Random springs in a harmonic kagome bilayer: the zero-point energy

Atoms of mass 1 on the infinite kagome bilayer (one layer directly above the other) have one displacement x each. A site has 4 in-plane bonds and 1 interlayer bond. A bond costs ½K(x_i − x_j)², with K = 1 (in-plane) and 1 (interlayer), and each site has a tether ½x². Independently, with probability 1/2, each bond has its stiffness multiplied by 9.
Bound the quantum ground-state energy per atom, e, with ħ = 1.

Bounds and ranges, including those in percent, are rounded outwards (lower ends down, upper ends up). Gaps and other percentages come from the printed bounds.

Let ξ = 1 or 9 be the factor on a bond's stiffness, so that ξ_k = ⟨ξᵏ⟩ = 5, 41, 365, 3281. With D the force-constant matrix in mass-weighted coordinates, e = ½ tr √D per atom. This is 1.1988 to 1.1989 if every ξ = 1, and 3.2812 to 3.2813 if every ξ = 9. It is jointly concave in the ξ's and, as a trace norm, jointly convex in their square roots. By Jensen's inequality, the uniform crystal with ξ = 5 gives e ≤ 2.472, and that with ξ = 4 = ⟨√ξ⟩² gives e ≥ 2.222. Raising one ξ lowers D^(−1/2), and with it the slope of e in any other, so e is also concave in the probability. Two pure domains thus give e ≥ 1/2 × 1.1988 + 1/2 × 3.2812 ≥ 2.240.

At most μ₀ = 1 mode per atom can have ω > 0. The moments μ_k = tr Dᵏ per atom are sums over closed walks on the springs. Staying on one has the weight K(1/m_i + 1/m_j), and stepping to another at the same atom ±K/m (a tether is a spring with one end fixed). Using one bond j times brings a factor ξ_j:
μ₁ = 1 + 5ξ₁ = 26
μ₂ = 1 + 10ξ₁ + 10ξ₂ + 20ξ₁² = 961
μ₃ = 1 + 15ξ₁ + 30ξ₂ + 60ξ₁² + 20ξ₃ + 120ξ₁ξ₂ + 56ξ₁³ = 41706
μ₄ = 1 + 20ξ₁ + 60ξ₂ + 120ξ₁² + 80ξ₃ + 480ξ₁ξ₂ + 224ξ₁³ + 40ξ₄ + 320ξ₁ξ₃ + 180ξ₂² + 728ξ₁²ξ₂ + 80ξ₁⁴ = 1975181

Now 2e sums ω over the modes, and μ_k sums ω²ᵏ. By Hölder's inequality, e ≤ ½√(μ₀μ₁) ≤ 2.5496 and e ≥ ½√(μ₁³/μ₂) ≥ 2.1382. Polynomials that are nonnegative for ω ≥ 0 and have no odd power beyond ω, summed over the modes, do better:
(ω − 4)²(ω − 7)²(ω² + 22ω + 149) = ω⁶ − 158ω⁴ + 13605ω² − 74536ω + 116816 ≥ 0, so 149072e ≤ 116816μ₀ + 13605μ₁ − 158μ₂ + μ₃, or e ≤ 2.4178.
ω(ω − 4)²(ω − 7)²(149ω³ + 3278ω² + 25589ω + 74536) = 149ω⁸ − 20154ω⁶ + 987029ω⁴ − 25852400ω² + 58436224ω ≥ 0, so 116872448e ≥ 25852400μ₁ − 987029μ₂ + 20154μ₃ − 149μ₄, or e ≥ 2.3090.

Such polynomials with n double roots need the moments up to μ_2n, and the best roots are Gauss nodes. The moments are exact, from an expansion in the fluctuations of ξ with the listed number of terms.
n | μ_2n/μ_(2n−1) | terms | e ≥ | e ≤ | gap/upper bound | seconds from n − 1 to n
2 | 47.4 | 162 | 2.316 | 2.415 | 4.1% | 0.004
3 | 52.1 | 1478 | 2.363 | 2.398 | 1.5% | 0.01
4 | 54.9 | 12847 | 2.3793 | 2.3934 | 0.59% | 0.06
5 | 56.9 | 108390 | 2.3854 | 2.3921 | 0.28% | 0.7
6 | 58.3 | 900044 | 2.3881 | 2.3916 | 0.15% | 7
In all, 2.3881 ≤ e ≤ 2.3916.

The random mixture lies 6.6% to 6.8% above two pure domains. At other probabilities, with n = 5:
probability | μ₁ | μ₂ | e ≥ | e ≤ | excess over domains
0.1 | 10 | 173.8 | 1.4591 | 1.4660 | 3.6% to 4.2%
0.25 | 16 | 421 | 1.8314 | 1.8397 | 6.5% to 7.0%
0.75 | 36 | 1661 | 2.8622 | 2.8670 | 3.6% to 3.9%
0.9 | 42 | 2157.8 | 3.1180 | 3.1220 | 1.4% to 1.6%